Three electrons on a sphere around a monopole

Three electrons move on a continuous sphere of radius R = 5 bohr, pierced evenly by five flux quanta (all Landau levels, no Zeeman term). In units of R and ħ²/mR², and with kinetic momenta π, H = Σ½πᵢ² + ΣV over three pairs, with V = 5/r along the chord r. E is the lowest level with S = 3/2, L = 3/2.

Bounds are rounded outwards (lower ones down, upper ones up). Gaps come from the printed numbers.

Shells l = 5/2, 7/2, 9/2, 11/2, … have energies 1.25, 4.75, 9.25, 14.75, … This symmetry first occurs in the configuration (5/2)³, and has 1, 2, 2, 1, 1, 4, 1, … multiplets at kinetic energies 3.75, 7.25, 10.75, 11.75, 14.25, 15.25, 17.25, … So r ≤ 2 gives E ≥ 3.75 + 3 × 2.5 = 11.25.

In Legendre polynomials 1/r = ΣPₖ and r = 4/3 − (4/5)P₁ − (4/21)P₂ − (4/45)P₃ − (4/77)P₄ − … By exchange symmetry and angular momentum J, that state and the first of some other symmetries have these numbers of pairs.
pair | J | ⟨1/r⟩ = ⟨P₀⟩ + ⟨P₁⟩ + … | ⟨r⟩ | S = 3/2, L = 3/2 | S = 1/2, L = 3/2 | S = 3/2, L = 5/2 | S = 1/2, L = 1/2
(5/2)², antisymmetric | 0 | 1 − 5/7 + 5/14 − 5/42 + 1/42 + … = 6/11 | 24/13 | 0 | 0 | 2/3 | 0
(5/2)², antisymmetric | 2 | 1 − 23/49 + 1/28 + 29/588 − 1/84 + … = 325/539 | 1700/1001 | 15/7 | 3/7 | 5/6 | 3/2
(5/2)², antisymmetric | 4 | 1 + 5/49 − 5/28 − 95/1764 − 1/252 + … = 4199/4851 | 1292/1001 | 6/7 | 15/14 | 3/2 | 0
(5/2)², symmetric | 1 | 1 − 31/49 + 23/98 − 11/294 − 1/294 + … = 130/231 | 1800/1001 | 0 | 6/5 | 0 | 0
(5/2)², symmetric | 3 | 1 − 11/49 − 29/196 + 79/1764 + 19/1764 + … = 1105/1617 | 1.53656 | 0 | 3/10 | 0 | 3/2
For S = 3/2, L = 3/2, first order is 3.75 + 5 × (1.29208 + 0.74194), so E ≤ 13.921. Bazley's V ≥ Π(ΠV⁻¹Π)⁻¹Π, with Π projecting on this configuration, puts 1/⟨r⟩ for ⟨1/r⟩, giving 3.75 + 5 × (1.26176 + 0.66409) ≈ 13.379, but the untouched levels start at 7.25, so only that much is proved.

Projecting V + c on all products under a kinetic cut leaves the others above cut − 3c. For example 1/(V + 11.5) ≈ 0.0633 − 0.0133P₁ − 0.00875P₂ − 0.00623P₃ − … Against Rayleigh–Ritz there, relative to the Coulomb shift 9.86:
cut | multiplets | c | lower | upper | gap | time
10.75 | 3 | 0 | 10.750 | 13.699 | 30% | 20 ms
15.25 | 7 | 0.5 | 13.596 | 13.631 | 0.35% | 50 ms
23.25 | 19 | 3.2 | 13.6094 | 13.6146 | 0.053% | 0.12 s
33.25 | 40 | 6.5 | 13.6113 | 13.6132 | 0.019% | 0.49 s
48.25 | 82 | 11.5 | 13.61200 | 13.61283 | 0.0084% | 9.6 s (with set-up for all rows)
At the last cut c = 0 would give 13.61132. Altogether 13.61200 ≤ E ≤ 13.61283. In the trial state's main configurations, the projected (and trial) state has weight 0.951 (0.951) in (5/2)³, 0.039 (0.040) in (5/2)²(7/2) and 0.007 (0.007) in (5/2)(7/2)², and its pairs average P₁ ≈ −0.349 (−0.349), P₂ ≈ −0.059 (−0.059) and P₃ ≈ 0.061 (0.061).

The same method encloses those other symmetries' lowest levels.
symmetry | first in | first order | lowest level | against E
S = 1/2, L = 3/2 | (5/2)³ | 3.75 + 5 × (0.25842 + 0.92742 + 0.67532 + 0.20501) ≈ 14.081 | [13.7295, 13.7335] | 0.11667 to 0.12150 above
S = 3/2, L = 5/2 | (5/2)³ | 3.75 + 5 × (0.36364 + 0.50247 + 1.29839) ≈ 14.573 | [14.0940, 14.0967] | 0.48117 to 0.48470 above
S = 1/2, L = 1/2 | (5/2)³ | 3.75 + 5 × (0.90445 + 1.02505) ≈ 13.398 | [13.2976, 13.2989] | 0.31310 to 0.31523 below